Bottom of the lowest band, from local energies, in a hexagonal lattice with plane group p6mm

A particle in the infinite continuum has H = −∇² + V, where

V = 0.3 C₁ − 0.2 C₂ + 0.2 C₃
C₁ = cos x + cos y + cos(x − y)
C₂ = cos 2x + cos 2y + cos(2x − 2y)
C₃ = cos 3x + cos 3y + cos(3x − 3y)

The coordinates are the phases bᵢ·r of the cell's reciprocal basis, so ∇² = ∂x² + ∂x∂y + ∂y², with energies in units of ħ²b₁²/2m. Reciprocal vectors G = (h, j) have integer entries, and |G|² = h² + hj + j². Bound the least energy E₀, which is measured from V's mean.

Bounds are rounded outwards (lower ones down, upper ones up). Percentages come from the printed numbers.

Term by term V ≥ −(0.3×3 + 0.2×3 + 0.2×3) = −2.1, and subdividing the cell proves V ≥ v = −1.11. To improve on E₀ ≥ −1.11, write H = (∇ + ∇S)†·(∇ + ∇S) + ε, with S real and periodic. Here ε = V + ∇²S − |∇S|² is the local energy of exp(−S). The first term is nonnegative and annihilates exp(−S), so min ε ≤ E₀ ≤ max ε (Barta).

Build S from C₁, C₂ and C₃. Each symmetrized wave C below has −∇²C = tC, so its coefficient in ∇Cᵢ·∇Cⱼ is that in CᵢCⱼ times (tᵢ + tⱼ − t)/2.

wave | t | size at most
C₁ | 1 | 3
C₂ | 4 | 3
C₃ | 9 | 3
C₄ = cos(2x − y) + cos(x − 2y) + cos(x + y) | 3 | 3
C₅ = cos(3x − 2y) + cos(3x − y) + cos(2x − 3y) + cos(2x + y) + cos(x − 3y) + cos(x + 2y) | 7 | 6
C₆ = cos(4x − 2y) + cos(2x − 4y) + cos(2x + 2y) | 12 | 3
C₇ = cos(4x − 3y) + cos(4x − y) + cos(3x − 4y) + cos(3x + y) + cos(x − 4y) + cos(x + 3y) | 13 | 6
C₈ = cos 4x + cos 4y + cos(4x − 4y) | 16 | 3
C₉ = cos(5x − 3y) + cos(5x − 2y) + cos(3x − 5y) + cos(3x + 2y) + cos(2x − 5y) + cos(2x + 3y) | 19 | 6
C₁₀ = cos 5x + cos 5y + cos(5x − 5y) | 25 | 3
C₁₁ = cos(6x − 3y) + cos(3x − 6y) + cos(3x + 3y) | 27 | 3
C₁₂ = cos 6x + cos 6y + cos(6x − 6y) | 36 | 3

C₁² = 3/2 + C₁ + C₄ + (1/2) C₂, so |∇C₁|² = 3/2 + (1/2) C₁ − (1/2) C₄ − (1/2) C₂
C₁C₂ = (1/2) C₁ + C₄ + (1/2) C₅ + (1/2) C₃, so ∇C₁·∇C₂ = C₁ + C₄ − (1/2) C₅ − C₃
C₁C₃ = (1/2) C₂ + (1/2) C₅ + (1/2) C₇ + (1/2) C₈, so ∇C₁·∇C₃ = (3/2) C₂ + (3/4) C₅ − (3/4) C₇ − (3/2) C₈
C₂² = 3/2 + C₂ + C₆ + (1/2) C₈, so |∇C₂|² = 6 + 2 C₂ − 2 C₆ − 2 C₈
C₂C₃ = (1/2) C₁ + (1/2) C₅ + (1/2) C₉ + (1/2) C₁₀, so ∇C₂·∇C₃ = 3 C₁ + (3/2) C₅ − (3/2) C₉ − 3 C₁₀
C₃² = 3/2 + C₃ + C₁₁ + (1/2) C₁₂, so |∇C₃|² = 27/2 + (9/2) C₃ − (9/2) C₁₁ − (9/2) C₁₂

For S = s₁C₁ + s₂C₂ + s₃C₃, ε has mean −1.5 s₁² − 6 s₂² − 13.5 s₃², and its terms include C₁ times 0.3 − s₁ − 0.5 s₁² − 2 s₁s₂ − 6 s₂s₃, C₂ times −0.2 − 4 s₂ + 0.5 s₁² − 3 s₁s₃ − 2 s₂² and C₃ times 0.2 − 9 s₃ + 2 s₁s₂ − 4.5 s₃².

The coefficients 0.3, −0.05 and 1/45 would make ∇²S cancel V. Tuned for a term-by-term estimate, S = 0.29 C₁ − 0.045 C₂ + 0.019 C₃ gives
ε = −0.1431735 − 0.00082 C₁ + 0.00147 C₂ + 0.0012755 C₃ + 0.06815 C₄ − 0.01875 C₅ + 0.00405 C₆ + 0.008265 C₇ + 0.02058 C₈ − 0.002565 C₉ − 0.00513 C₁₀ + 0.0016245 C₁₁ + 0.0016245 C₁₂.
The waves add up to at most 0.4917 in size, so E₀ ≥ −0.635.

Tuned for the true minimum, S = 0.18 C₁ − 0.055 C₂ + 0.019 C₃ gives
ε = −0.0716235 + 0.12987 C₁ + 0.01989 C₂ + 0.0075755 C₃ + 0.036 C₄ − 0.011895 C₅ + 0.00605 C₆ + 0.00513 C₇ + 0.01631 C₈ − 0.003135 C₉ − 0.00627 C₁₀ + 0.0016245 C₁₁ + 0.0016245 C₁₂.
Subdivision proves −0.214 ≤ ε ≤ 0.51 everywhere.

Since min ε is concave in S, it can be maximized numerically, and then proved by subdivision. The listed waves join S in order of their terms' sizes in the last ε above. The shortfall is measured from the upper end of −0.13560447 ≤ E₀ ≤ −0.13560446, which Ritz's method and a Schur complement give in 498 fully symmetric functions (the ground state is positive, so it has that symmetry).

waves in S | rounded coefficients of C₁, C₂, C₃ | E₀ ≥ | relative shortfall | time
C₁, C₂ and C₃ | 0.17, −0.055, 0.019 | −0.213 | 57% | 46 ms
+ C₄, C₅ | 0.28, −0.044, 0.018 | −0.171 | 26% | 30 ms
+ C₇, C₈, C₉ | 0.28, −0.044, 0.019 | −0.149 | 9.9% | 64 ms
+ C₆, C₁₀, C₁₁, C₁₂ | 0.27, −0.045, 0.019 | −0.1404 | 3.5% | 0.2 s
+ 12 more from the previous row's ε | 0.28, −0.045, 0.019 | −0.13571 | 0.078% | 0.7 s
+ 24 more from the previous row's ε | 0.28, −0.045, 0.019 | −0.13560482 | 0.00027% | 3.0 s

The dual of the first row minimizes the energy over densities subject only to the uncertainty relation ⟨−∇²⟩ ≥ (1/4) ⟨C₁⟩²/⟨3/2 + (1/2) C₁ − (1/2) C₄ − (1/2) C₂⟩ and those for other mixtures of C₁, C₂ and C₃. These means are uncertified:

mean of | relaxed density | ground state
C₁ | −0.72 | −0.60
C₂ | 0.43 | 0.24
C₃ | −0.18 | −0.09
−∇² | 0.13 | 0.11

Second-order perturbation theory gives −0.3²×(3/2)/1 − 0.2²×(3/2)/4 − 0.2²×(3/2)/9 ≈ −0.1567, which is provably too low, by about 16% of |E₀|.